Certified correlations of a spin-½ Heisenberg strip with three sites and one square per cell

Each cell n ∈ ℤ has spins aₙ, bₙ and cₙ of length ½ (ħ = 1), and

H = Σₙ [aₙ·bₙ + cₙ·aₙ₊₁ + aₙ·aₙ₊₁ + bₙ·cₙ].

Bound the mean of O = aₙ·cₙ, averaged over n, in every ground state, and then other correlations.

Bounds, including those on probabilities, are rounded outwards (lower ones down, upper ones up). Widths and probabilities come from the printed bounds.

The spectrum of O runs from −0.75 to 0.25. A matrix-product state of bond dimension χ = 48 has energy at most U = −1.565 per cell. A ground state of H is a trial state for H + tΣₙO, so if that operator's energy is at least L(t), then t⟨O⟩ ≥ L(t) − U.

For t = 2, that operator is the sum of the translates of

K = a₁·b₁ + c₁·a₂ + a₁·a₂ + b₁·c₁ + 2 a₁·c₁.

For total spin 0, with a₁ + b₁ of length 0 or 1, the matrix is [[−3/2, 0], [0, −3/2]]. The sectors of K begin at −1.5 for total spin 0, −1.5 for 1 and 1.5 for 2. So ⟨O⟩ ≥ (−1.5 + 1.565)/2 ≥ 0.032.

Averaged over translations, any state's density matrix on the consecutive sites a₁, b₁, c₁, a₂, b₂, c₂, a₃, b₃, c₃, a₄, b₄ (written a₁…b₄) has equal marginals on its first and last eight spins. Minimizing the energy over all such matrices, at round values of t picked with hindsight from the optimization below, gives:

t | L(t) | ⟨O⟩
−10 | −4.029 | ≤ 0.247
−5 | −2.793 | ≤ 0.246
−2 | −2.065 | ≤ 0.250
0.5 | −1.503 | ≥ 0.124
1 | −1.412 | ≥ 0.153
2 | −1.501 | ≥ 0.032

With t optimized for each side, and shown rounded, the interval closes as follows. Each row rests on separate certificates, which are not printed. At infinite t, H drops out, which leaves a bound on O alone, such as an end of its spectrum. Widths are fractions of the operator's spectral range.

best cluster tried of each length, by L(0) | L(0) | best t (lower, upper) | ⟨O⟩ | width | time
a₁…a₂ | −2.00001 | 2.0, −∞ | 0.032 to 0.25 | 22% | 0.04 s
a₁…b₂ | −1.810 | 2.0, −∞ | 0.032 to 0.25 | 22% | 0.05 s
a₁…c₂ | −1.810 | 2.0, −∞ | 0.032 to 0.25 | 22% | 0.08 s
a₁…a₃ | −1.641 | 1.28, −∞ | 0.134 to 0.25 | 12% | 0.1 s
a₁…b₃ | −1.638 | 1.296, −∞ | 0.135 to 0.25 | 12% | 0.1 s
a₁…c₃ | −1.620 | 1.22, −7.5 | 0.140 to 0.248 | 11% | 0.3 s
b₁…b₄ | −1.619 | 1.2, −12 | 0.151 to 0.249 | 9.8% | 0.7 s
a₁…b₄ | −1.607 | 1.11, −5.0 | 0.154 to 0.246 | 9.2% | 3 s

Without any U, a₁…b₄ allows −0.75 to 0.25; with U = −0.99999 (χ = 1), −0.185 to 0.25; with U = −1.427 (χ = 2), 0.058 to 0.25; with U = −1.547 (χ = 4), 0.138 to 0.249.

The same method bounds other means. The last two columns, from the density matrix that gives L(0) and from the trial state, are uncertified.

operator | spectral range | proved on a₁…b₄ | width | at L(0) | trial state
aₙ·bₙ | 1 | −0.465 to −0.221 | 24% | −0.345 | −0.352
aₙ·aₙ₊₁ | 1 | −0.423 to −0.227 | 20% | −0.336 | −0.304
bₙ·cₙ | 1 | −0.673 to −0.451 | 22% | −0.579 | −0.556
aₙ·cₙ | 1 | 0.154 to 0.246 | 9.2% | 0.214 | 0.211
cₙ·bₙ₊₁ | 1 | 0.032 to 0.224 | 19% | 0.147 | 0.150
bₙ·bₙ₊₁ | 1 | −0.275 to −0.015 | 26% | −0.147 | −0.142
aₙ·bₙ₊₁ | 1 | 0.077 to 0.216 | 14% | 0.158 | 0.142
bₙ·cₙ₊₁ | 1 | 0.015 to 0.202 | 19% | 0.124 | 0.116
aₙ·cₙ₊₁ | 1 | −0.276 to −0.049 | 23% | −0.163 | −0.131

These averages over n have consequences. The spins bₙ and cₙ are entangled for at least some n, as −0.451 < −0.25, the limit for separable states, and form a singlet with mean probability 70.1 to 92.3%.